Casimir inequalities for a spin-(1, 1, ½) Heisenberg strip with three sites, one square and three pentagons per cell

Each cell n ∈ ℤ has spins aₙ, bₙ and cₙ of lengths 1, 1 and ½ (ħ = 1), and

H = Σₙ [3 (aₙ·bₙ + bₙ·aₙ₊₁ + aₙ·cₙ + cₙ·aₙ₊₂) + 4 cₙ·cₙ₊₁].

Bound the ground-state energy per cell, e, in exact rationals by adding angular momenta.

Bounds and percentage ranges are rounded outwards (lower ends down, upper ends up), but a fraction's decimal after ≈ is rounded to the nearest. The gap and percentages come from the printed bounds.

Averaged over n, let x = ⟨aₙ·bₙ + bₙ·aₙ₊₁⟩/2, y = ⟨aₙ·cₙ + cₙ·aₙ₊₂⟩/2 and z = ⟨cₙ·cₙ₊₁⟩, so that e = 6x + 6y + 4z. A block here is two groups of spins, with one coupling inside each and one between them. The pairs in a group of total length A add up to [A(A + 1) − Σs(s + 1)]/2, and groups of lengths A ≥ B have a scalar product in [−B(A + 1), AB]. A block's lowest level, averaged over its images under the lattice's symmetries, is a linear inequality on the means, and a linear program combines these.

Single bonds give x ≥ −2, y ≥ −1 and z ≥ −3/4, so e ≥ −12 − 6 − 3 = −21.

Blocks of three spins:
- b₁·(a₁ + a₂) ≥ −1×(2 + 1), so x ≥ −3/2 (the last optimum had −2).
- c₁·(a₁ + a₃) ≥ −½×(2 + 1), so y ≥ −3/4 (was −1).
- c₂·(c₁ + a₂) ≥ −½×(3/2 + 1), so y + z ≥ −5/4 (was −7/4).
Then e = 6x + 2y + 4(y + z) ≥ −9 − 3/2 − 5 = −31/2 = −15.5. An optimal point is x = −3/2, y = −3/4, z = −1/2.

Blocks of four spins:
- a₂·(b₁ + b₂ + c₂) ≥ −1×(5/2 + 1), so 2x + y ≥ −7/2 (was −15/4).
- c₁·(a₁ + c₂ + a₃) ≥ −½×(5/2 + 1), so 2y + z ≥ −7/4 (was −2).
- c₂·(c₁ + a₂ + c₃) ≥ −½×(2 + 1), so y + 2z ≥ −3/2 (was −7/4).
Then e = 3(2x + y) + (2/3)(2y + z) + (5/3)(y + 2z) ≥ −21/2 − 7/6 − 5/2 = −85/6 ≈ −14.1667. An optimal point is x = −17/12, y = −2/3, z = −5/12.

Blocks of five spins:
- c₂·(c₁ + a₂ + c₃ + a₄) ≥ −½×(3 + 1), so y + z ≥ −1 (was −13/12).
Then e = 3(2x + y) + 2(y + z) + (y + 2z) ≥ −21/2 − 2 − 3/2 = −14. An optimal point is x = −3/2, y = −1/2, z = −1/2. Such blocks of six gain nothing in x, y and z alone.

Bring in the uncoupled p = ⟨bₙ·cₙ + cₙ·bₙ₊₁⟩/2 and q = ⟨bₙ·cₙ₊₁ + cₙ·bₙ₊₂⟩/2, which must cancel in the end:
- With a₂ + c₂ of length ½ or 3/2, (b₁ + b₂)·(a₂ + c₂) + 2 a₂·c₂ is at least −3/2 − 2 = −7/2 or −9/2 + 1 = −7/2, so 2x + 2y + p + q ≥ −7/2.
- c₂·(c₁ + c₃) ≥ −½×(1 + 1), so z ≥ −1/2.
- With c₁ + c₂ of length 0 or 1, −b₁·(c₁ + c₂) + c₁·c₂ is at least 0 − 3/4 = −3/4 or −1 + 1/4 = −3/4, so z − p − q ≥ −3/4.
Then e = 3(2x + 2y + p + q) + z + 3(z − p − q) ≥ −21/2 − 1/2 − 9/4 = −53/4 = −13.25. An optimal point is x = −11/8, y = −1/2, z = −1/2, p = −1/8, q = 3/8.

Bring in the uncoupled r = ⟨bₙ·bₙ₊₁⟩ and t = ⟨cₙ·cₙ₊₂⟩, which must cancel in the end:
- With c₁ + b₂ + b₃ + c₃ of length 0, 1, 2 or 3, 3 a₃·(c₁ + b₂ + b₃ + c₃) + c₁·b₂ + c₁·b₃ + c₁·c₃ + b₂·b₃ + b₂·c₃ + b₃·c₃ is at least 0 − 11/4 = −11/4, −6 − 7/4 = −31/4, −9 + 1/4 = −35/4 or −12 + 13/4 = −35/4, so 6x + 6y + 2p + 2q + r + t ≥ −35/4.
- b₁·b₂ ≤ 1×1, so r ≤ 1.
- c₁·c₃ ≤ ½×½, so t ≤ 1/4.
Then e = (6x + 6y + 2p + 2q + r + t) + 2z + 2(z − p − q) − r − t ≥ −35/4 − 1 − 3/2 − 1 − 1/4 = −25/2 = −12.5. An optimal point is x = −29/20, y = −3/10, z = −1/2, p = 1/8, q = 1/8, r = 1, t = 1/4.

All two-group blocks of up to six among nine consecutive spins (ordered a₁, b₁, c₁, a₂, …), with 16 unknowns, give e ≥ −12.4656 from 12 inequalities, a separate certificate that is not printed. The uncoupled p, q, r and t were picked with hindsight, by trying subsets of the means in this program's certificate.

From above, take products of blocks in which two groups at full length are coupled to their least total spin. The projection theorem gives the moments, and a bond between blocks has their product. Periods of 1, 2 and 3 cells were searched.
- Single spins, repeated every cell: point a₁ up and b₁, c₁ down. Then x = −1, y = −1/2 and z = 1/4, so e ≤ −8.
- Pairs: nothing lower was found.
- Up to five spins, repeated every three cells: couple c₁ + b₂ + b₃ + c₃ (spin 3) with a₃ to total spin 2, pointing down, so that, for example, ⟨b₂·a₃⟩ = −4/3, ⟨c₁·a₃⟩ = −2/3, ⟨bᶻ₂⟩ = −8/9, ⟨cᶻ₁⟩ = −4/9 and ⟨aᶻ₃⟩ = 2/3; couple a₂ + a₄ (spin 2) with c₂ to total spin 3/2, pointing up, so that, for example, ⟨a₂·c₂⟩ = −3/4, ⟨aᶻ₂⟩ = 9/10 and ⟨cᶻ₂⟩ = −3/10; point b₁ down. Then x = (−2×9/10 − 2×4/5 − 2×4/3)/6 = −91/90, y = (−2×2/5 − 2×3/4 − 2×2/3)/6 = −109/180 and z = (2×2/15 + 16/81)/3 = 188/1215, so e ≤ −22067/2430 ≈ −9.0811.

Numerically, locally translation-invariant density matrices on 8 spins certify e ≥ −11.729 (0.5 s for the best cluster tried), and a matrix-product state of bond dimension 32 certifies e ≤ −11.184 (2 s). The gap between the rational bounds −12.4656 (from all two-group blocks) and −22067/2430 is 3.38, about 30% of |e| ≈ 11.184. By the numerical bounds, the rational lower bound's own error is 21 to 38% of that gap.

The matrix-product state has x = −1.2788, y = −0.4196, z = −0.2484, p = 0.1888, q = 0.1895, r = 0.8399 and t = 0.1825 (uncertified). Its excess over −25/2, which includes its own error, is the sum of each inequality's slack times its multiplier:

inequality | slack | multiplier | product
6x + 6y + 2p + 2q + r + t ≥ −35/4 | 0.3386 | 1 | 0.3386
z ≥ −1/2 | 0.2516 | 2 | 0.5032
z − p − q ≥ −3/4 | 0.1233 | 2 | 0.2466
r ≤ 1 | 0.1601 | 1 | 0.1601
t ≤ 1/4 | 0.0675 | 1 | 0.0675

These products, from the rounded means, add up to 1.3160.